Building a superpotential for a sum of inverse powers, one function at a time

In the continuum in three dimensions, H = −∇² + V(r) (ħ = 1, mass ½), with V(r) = −4/r + 6/r^(3/2). Bound the lowest level E with ℓ = 0 and with ℓ = 1 by factorizing H. Errors are relative to the binding energy.

Bounds are rounded outwards (lower ones down, upper ones up). Errors come from the printed numbers, unless stated otherwise.

For ℓ = 0 and any φ(r), let A = d/dr − 1/r + φ. On reduced radial functions H = A†A + L, where L = V + φ′ + 2φ/r − φ², so E ≥ inf L (Barta), as A†A ≥ 0. If the solution of Au = 0 has a finite norm and energy, it gives the upper bound ⟨L⟩. Maximizing inf L is a convex problem. Of 27 candidate terms, each step adds the one that does best and can be rounded and proved in interval arithmetic, with near ties going to the shorter formula. A few of the others, picked by rank, are compared with it, using unrounded and uncertified optima. The tables give each step's bounds, L at a few radii, and the time to round and prove the lower bound. Errors are measured from the middle of the node count's interval.

1. Alone, r/(400 + r²) leaves an error of 10%. Using r e^(−0.0025r²) instead would make it about the same, and using r/√(100 + r²) instead would make it 1.2 times as large. With φ = 12r/(400 + r²), L = 6/r^(3/2) − 4/r + 36/(400 + r²) − 168r²/(400 + r²)² ≥ −0.209, tightest at r ≈ 6.6. Here u = r (400 + r²)⁻⁶.
2. Adding e^(−0.5r) removes 79% of the error. That gain would be 75% as large with r e^(−0.5r), 52% with 1/√r and 35% with r/√(4 + r²). With φ = 10r/(400 + r²) − 1.2e^(−0.5r), L = 6/r^(3/2) − 4/r − 2.4e^(−0.5r)/r + 0.6e^(−0.5r) + 30/(400 + r²) − 1.44e^(−r) + 24r e^(−0.5r)/(400 + r²) − 120r²/(400 + r²)² ≥ −0.1935, tightest at r ≈ 8.6. Here u = r (400 + r²)⁻⁵ exp(−2.4e^(−0.5r)).
3. Adding r e^(−0.1r) removes 78% of the error. That gain would be 99.8% as large with r/(100 + r²), 89% with 1/r^(3/4) and 84% with a constant. With φ = 13.6r/(400 + r²) − 1.086e^(−0.5r) − 0.0179r e^(−0.1r), φ′ = −13.6(20 + r)(r − 20)/(400 + r²)² + 0.543e^(−0.5r) + 0.00179(r − 10)e^(−0.1r) and L ≥ −0.19033, tightest at r ≈ 3.3, 7.4 and 14.

A validated node count gives −0.189441 < E < −0.189440.
step | lower | error | upper | error | L(2) | L(5.4) | L(8.3) | L(12) | L(20) | time
1 | −0.209 | 10% | −0.149 | 21% | 0.206 | −0.205 | −0.207 | −0.205 | −0.193 | 20 ms
2 | −0.1935 | 2.1% | −0.18911 | 0.17% | −0.1793 | −0.1874 | −0.1934 | −0.1899 | −0.1704 | 30 ms
3 | −0.19033 | 0.47% | −0.18920 | 0.13% | −0.1498 | −0.18978 | −0.19025 | −0.19015 | −0.18629 | 80 ms

Refitting without one term multiplies the final unrounded error by 15 (r/(400 + r²)), 19 (e^(−0.5r)) and 4.5 (r e^(−0.1r)). At step 3 the dual optimum (uncertified), the lowest-energy distribution that these terms can't rule out, puts probabilities 0.107, 0.637 and 0.256 at r ≈ 3.32, 7.48 and 13.9. Its ⟨r⟩ ≈ 8.68 and ⟨V⟩ ≈ −0.221 compare with the true 8.74 and −0.220.

For ℓ = 1, L = V + φ′ + 4φ/r − φ².

1. Alone, r/(400 + r²) leaves an error of 2.0%. Using r e^(−0.05r) instead would make it 1.3 times as large, and using r e^(−0.0025r²) instead would make it 1.5 times as large. With φ = 11.2r/(400 + r²), L = 6/r^(3/2) − 4/r + 56/(400 + r²) − 147.84r²/(400 + r²)² ≥ −0.159, tightest at r ≈ 6.8 and 15. Here u = r² (400 + r²)^(−5.6).
2. Adding e^(−0.5r) removes 51% of the error. That gain would be 17% as large with r e^(−0.5r). With φ = 10.96r/(400 + r²) − 0.4e^(−0.5r), L = 6/r^(3/2) − 4/r − 1.6e^(−0.5r)/r + 0.2e^(−0.5r) + 54.8/(400 + r²) − 0.16e^(−r) + 8.768r e^(−0.5r)/(400 + r²) − 142.0416r²/(400 + r²)² ≥ −0.1574, tightest at r ≈ 5.8 and 15. Here u = r² (400 + r²)^(−5.48) exp(−0.8e^(−0.5r)).
3. Adding r e^(−0.5r) removes 59% of the error. That gain would be 88% as large with r e^(−0.04r²). With φ = 10.73r/(400 + r²) − 0.77e^(−0.5r) + 0.05r e^(−0.5r), L = 6/r^(3/2) − 4/r − 3.08e^(−0.5r)/r + 0.635e^(−0.5r) − 0.025r e^(−0.5r) + 53.65/(400 + r²) − 0.5929e^(−r) + 0.077r e^(−r) − 0.0025r²e^(−r) + 16.5242r e^(−0.5r)/(400 + r²) − 1.073r²e^(−0.5r)/(400 + r²) − 136.5929r²/(400 + r²)² ≥ −0.1565, tightest at r ≈ 7.2 and 13.

A validated node count gives −0.1558697 < E < −0.1558696.
step | lower | error | upper | error | L(3) | L(7) | L(10) | L(15) | L(20) | time
1 | −0.159 | 2.0% | −0.15507 | 0.51% | −0.0497 | −0.1587 | −0.1574 | −0.1589 | −0.1553 | 20 ms
2 | −0.1574 | 0.98% | −0.15575 | 0.077% | −0.1203 | −0.1568 | −0.1560 | −0.1574 | −0.1532 | 40 ms
3 | −0.1565 | 0.40% | −0.155784 | 0.055% | −0.15630 | −0.15648 | −0.15630 | −0.15619 | −0.15123 | 80 ms

At step 2 the dual optimum (uncertified), the lowest-energy distribution that these terms can't rule out, puts probabilities 0.39 and 0.61 at r ≈ 5.47 and 14.6. Its ⟨r⟩ ≈ 11.0 and ⟨V⟩ ≈ −0.204 compare with the true 10.9 and −0.204.

These factorizations alone put the excitation energy between 0.0327 and 0.0346.